Handy–Bessis bounds for the well x⁴ + x³ − 0.5x² + 4x

A particle on the whole line has H = p² + V, with V = x⁴ + x³ − 0.5x² + 4x and ħ = 2m = 1. Bound the lowest level, E₀.

Bounds, including derived ones, are rounded outwards (lower ones down, upper ones up). Widths come from the printed numbers.

The lowest state has no node, so μₜ = ∫xᵗψ dx are the moments of a positive measure. For a test function h, (H − E)h = R with
  R = −h″ + (x⁴ + x³ − 0.5x² + 4x − E)h.
At E = E₀, ∫Rψ dx = 0. Taking h = xᵗ gives
  μₜ₊₄ + μₜ₊₃ − 0.5μₜ₊₂ + 4μₜ₊₁ − Eμₜ − t(t − 1)μₜ₋₂ = 0
With μ₀ = 1, in terms of E, μ₁, μ₂ and μ₃,
  μ₄ = E − 4μ₁ + 0.5μ₂ − μ₃
  μ₅ = −E + 4μ₁ + Eμ₁ − 4.5μ₂ + 1.5μ₃
  μ₆ = 2 + 1.5E − 6μ₁ − Eμ₁ + 4.75μ₂ + Eμ₂ − 6μ₃
  μ₇ = −2 − 6E + 30μ₁ + 1.5Eμ₁ − 9μ₂ − Eμ₂ + 10.75μ₃ + Eμ₃

Their Hankel matrix must be positive. For instance,
  μ₂μ₄ − μ₃² = Eμ₂ − 4μ₁μ₂ + 0.5μ₂² − μ₂μ₃ − μ₃² ≥ 0
Where that fails, some h has R > 0, which the integral above forbids at E₀. At E = −4.6,
  h = x⁴ + 5x³ + 5x² − 2x + 6
  h″ = 12x² + 30x + 10
  R = x⁸ + 6x⁷ + 9.5x⁶ + 4.5x⁵ + 26.1x⁴ + 50x³ − 15.2x + 17.6
R is positive, with minimum 0.71 at x ≈ −1.44. As h > 0 too, the local energy E + R/h exceeds E, and E₀ > −4.6 (Barta).
At E = −2.3,
  h = x⁸ + 2x⁷ − 12x⁶ − 10x⁵ + 80x⁴ + 38x³ − 80x² + 140x − 20
  h″ = 56x⁶ + 84x⁵ − 360x⁴ − 200x³ + 960x² + 228x − 160
  R = x¹² + 3x¹¹ − 10.5x¹⁰ − 19x⁹ + 86.3x⁸ + 79.6x⁷ − 205.6x⁶ + 254x⁵ + 856x⁴ − 122.6x³ − 574x² + 14x + 114
R is positive, with minimum 2.3 at x ≈ −0.683. Here h changes sign at x ≈ −2.41 and 0.155. Kept only where h < 0, so that hR < 0, the test function is a trial state of energy below E, so E₀ < −2.3.
The table has the best bounds found as more moments are used, each with an exactly checked h. Diagonalization guides the search for E. The interval's width is relative to the first excitation energy, E₁ − E₀ ≈ 4.24.

moments up to | matrix size | E₀ | width | seconds
x⁴ | 3 | ≥ −5.5 | — | 0.01
x⁶ | 4 | ≥ −5.5 | — | 0.02
x⁸ | 5 | ≥ −4.2 | — | 0.02
x¹⁰ | 6 | [−3.8, −0.8] | 0.71 | 0.03
x¹² | 7 | [−3.6, −2.48] | 0.26 | 0.04
x¹⁴ | 8 | [−3.09, −2.56] | 0.13 | 0.04
x¹⁶ | 9 | [−3.09, −2.88] | 0.050 | 0.04
x²⁰ | 11 | [−2.969, −2.934] | 0.0083 | 0.07
x²⁴ | 13 | [−2.9567, −2.9512] | 0.0013 | 0.09
x²⁸ | 15 | [−2.95559, −2.95478] | 1.9×10⁻⁴ | 0.1
x³² | 17 | [−2.95525, −2.955134] | 2.7×10⁻⁵ | 0.2
x⁴⁰ | 21 | [−2.9551644, −2.9551622] | 5.2×10⁻⁷ | 0.3

Any positive factor may multiply both the measure and the test function, which changes the recursion. With moments up to x¹⁶, and factors scaled to the diagonalized state's size:

factor | E₀ | width
exp(−0.06x²) | [−3.05, −2.88] | 0.040
exp(−0.15x²) | [−3.002, −2.88] | 0.029
exp(−0.4x²) | [−2.976, −2.922] | 0.013

With the factor exp(−0.4x²),
  R = −h″ + 1.6xh′ + (x⁴ + x³ − 1.14x² + 4x + 0.8 − E)h
  μₜ₊₄ + μₜ₊₃ − 1.14μₜ₊₂ + 4μₜ₊₁ + [0.8(2t + 1) − E]μₜ − t(t − 1)μₜ₋₂ = 0
At E = −3.6,
  h = x⁶ + 5x⁵ + 3x⁴ − 6x³ + 10x² + 9
  h′ = 6x⁵ + 25x⁴ + 12x³ − 18x² + 20x
  h″ = 30x⁴ + 100x³ + 36x² − 36x + 20
  R = x¹⁰ + 6x⁹ + 6.86x⁸ − 4.7x⁷ + 34.58x⁶ + 90.84x⁵ − 24x⁴ − 106.2x³ + 29.74x² + 72x + 19.6
R is positive, with minimum 0.51 at x ≈ −0.473. Also h > 0, so E₀ > −3.6.
At E = −2,
  h = x⁶ − 10x⁵ + 100x⁴ + 200x³ − 140x² + 240x − 30
  h′ = 6x⁵ − 50x⁴ + 400x³ + 600x² − 280x + 240
  h″ = 30x⁴ − 200x³ + 1200x² + 1200x − 280
  R = x¹⁰ − 9x⁹ + 88.86x⁸ + 315.4x⁷ − 81.6x⁶ + 164x⁵ + 2059.6x⁴ + 856.4x³ − 1045.8x² − 264x + 196
R is positive, with minimum 9.7 at x ≈ −0.733. Here h changes sign at x ≈ −2.36 and 0.133, so E₀ < −2.

moments up to | E₀ with this factor | width | seconds
x⁴ | ≥ −6.2 | — | 0.01
x⁶ | [−4.2, 2.5] | 1.6 | 0.03
x⁸ | [−4.2, −1.9] | 0.54 | 0.02
x¹⁰ | [−3.39, −2.1] | 0.30 | 0.03
x¹² | [−3.08, −2.64] | 0.10 | 0.03
x¹⁴ | [−3.07, −2.918] | 0.036 | 0.04
x¹⁶ | [−2.976, −2.922] | 0.013 | 0.05
x²⁰ | [−2.9598, −2.9537] | 0.0014 | 0.07
x²⁴ | [−2.95548, −2.95480] | 1.6×10⁻⁴ | 0.1
x²⁸ | [−2.955182, −2.95511] | 1.7×10⁻⁵ | 0.1
x³² | [−2.9551686, −2.9551612] | 1.7×10⁻⁶ | 0.2
x⁴⁰ | [−2.95516377, −2.95516369] | 1.9×10⁻⁸ | 0.4

Let E* be the lowest level for V = x⁴ + x³ − 0.5x² + 2x. With test functions exp(−0.4x²) h,
  R = −h″ + 1.6xh′ + (x⁴ + x³ − 1.14x² + 2x + 0.8 − E)h
  μₜ₊₄ + μₜ₊₃ − 1.14μₜ₊₂ + 2μₜ₊₁ + [0.8(2t + 1) − E]μₜ − t(t − 1)μₜ₋₂ = 0
  μ₄ = −0.8 + E − 2μ₁ + 1.14μ₂ − μ₃
  μ₅ = 0.8 − E − 0.4μ₁ + Eμ₁ − 3.14μ₂ + 2.14μ₃
  μ₆ = (720 + 5350E − 4700μ₁ − 2500Eμ₁ + 1099μ₂ + 2500Eμ₂ − 13200μ₃)/2500
At E = −2,
  h = x² − 2x + 2
  h′ = 2x − 2
  h″ = 2
  R = x⁶ − x⁵ − 1.14x⁴ + 6.28x³ − 0.28x² − 4.8x + 3.6
R is positive, with minimum 0.84 at x ≈ −1.32. Also h > 0, so E* > −2.
At E = 0,
  h = x⁴ − 3x² + 5x − 2.56
  h′ = 4x³ − 6x + 5
  h″ = 12x² − 6
  R = x⁸ + x⁷ − 4.14x⁶ + 4x⁵ + 13.06x⁴ − 14.26x³ − 11.0816x² + 6.88x + 3.952
R is positive, with minimum 0.057 at x ≈ −0.562. Here h changes sign at x ≈ −2.36 and 0.831, so E* < 0.
Moments up to x⁴⁰ put E* in [−0.76513002, −0.76512997], and E* − E₀ in [2.19003367, 2.19003380].